An electron in a layer with a magnetic field: local-energy bounds

In effective atomic units, H = −½ d²/dz² + 2z² acts in the 1D continuum region 0 < z < 1, with ψ = 0 on both walls. A magnetic field B = 2 lies in the plane of the walls, and the momentum along them centres its parabola at z = 0. Bound E, the lowest level, from both sides.

Bounds, including intermediate ones, are rounded outwards (lower ones down, upper ones up). Gaps and shortfalls come from the printed numbers.

Since 2z² ≥ 0, and the lowest level without it is at least 4.934, E ≥ 4.934.

Put z = x and write ψ = f(x). On 0 < x < 1,
  Hf = [−f″ + 4x² f]/2.
The boundary conditions are f(0) = 0 and f(1) = 0. If f > 0 inside, E lies between the extremes of the local energy e = Hf/f (Barta). For e to stay finite, f needs f″(0) = 0 and f″(1) = 0.

Degree 4 allows:
  f = x(1 − x)(1 + x − x²) = x − 2x³ + x⁴,
  f′ = 1 − 6x² + 4x³,
  f″ = −12x + 12x²,
  2·Hf = 12x − 12x² + 4x³ − 8x⁵ + 4x⁶,
  e = (6 + 2x² + 2x³ − 2x⁴)/(1 + x − x²).
Expand both polynomials in x^j(1 − x)^(4 − j):
j | numerator | denominator | ratio
0 | 6 | 1 | 6.00
1 | 24 | 5 | 4.80
2 | 38 | 8 | 4.75
3 | 30 | 5 | 6.00
4 | 8 | 1 | 8.00
The denominators are positive, so f has no other zero and e is a weighted mean of the ratios. Rows 2 and 4 prove 4.75 ≤ E ≤ 8.00.

Degree 9 does better:
  f = x(1 − x)(94 + 94x − 78x² − 77x³ + 28x⁴ + 55x⁵ − 38x⁶ + 7x⁷) = 94x − 172x³ + x⁴ + 105x⁵ + 27x⁶ − 93x⁷ + 45x⁸ − 7x⁹,
  f′ = 94 − 516x² + 4x³ + 525x⁴ + 162x⁵ − 651x⁶ + 360x⁷ − 63x⁸,
  f″ = −1032x + 12x² + 2100x³ + 810x⁴ − 3906x⁵ + 2520x⁶ − 504x⁷,
  2·Hf = 1032x − 12x² − 1724x³ − 810x⁴ + 3218x⁵ − 2516x⁶ + 924x⁷ + 108x⁸ − 372x⁹ + 180x¹⁰ − 28x¹¹,
  e = (516 + 510x − 352x² − 757x³ + 852x⁴ − 406x⁵ + 56x⁶ + 110x⁷ − 76x⁸ + 14x⁹)/(94 + 94x − 78x² − 77x³ + 28x⁴ + 55x⁵ − 38x⁶ + 7x⁷).
Expand both polynomials in x^j(1 − x)^(9 − j):
j | numerator | denominator | ratio
0 | 516 | 94 | 5.4894
1 | 5154 | 940 | 5.4830
2 | 22304 | 4058 | 5.4963
3 | 54403 | 9905 | 5.4925
4 | 82494 | 15036 | 5.4864
5 | 80895 | 14734 | 5.4904
6 | 51396 | 9352 | 5.4957
7 | 20471 | 3726 | 5.4941
8 | 4666 | 850 | 5.4894
9 | 467 | 85 | 5.4941
Rows 1 and 2, rounded outwards, prove 5.4829 ≤ E ≤ 5.4964. Subdivision sharpens that to 5.4878 ≤ E ≤ 5.4942, with e least near x = 0.06.

The next level is Δ ≈ 14.9 higher. Polynomials fitted to flatten e about a numerical solution's energy, checked exactly, give:
degree | lower | upper | gap/Δ | seconds
6 | 5.36 | 5.63 | 0.018 | 0.008
8 | 5.486 | 5.497 | 7.4e-4 | 0.01
10 | 5.49118 | 5.49144 | 1.7e-5 | 0.02
12 | 5.4913059 | 5.4913105 | 3.1e-7 | 0.02

At E ≈ 5.491 the eigenfunction's series begins x − 1.83x³ + 1.21x⁵, and f/94 begins x − 1.83x³ + 0.0106x⁴ + 1.12x⁵. The printed f of degree 9 has ⟨z⟩ ≈ 0.4913, against 0.4913 for the eigenfunction (both uncertified). Its bounds are 4.3e-4 Δ apart, while its mean energy is only 2.9e-9 Δ above E (from unrounded values). The comparison bound falls short of the best upper bound by 0.037 Δ (potential's minimum).

The lowest level of H + gz is concave in g, with slope ⟨z⟩. Local-energy bounds put it above 5.540417 at g = 0.1, above 5.442155 at g = −0.1 and below 5.491309 at g = 0. The two chords give 0.49108 ≤ ⟨z⟩ ≤ 0.49154.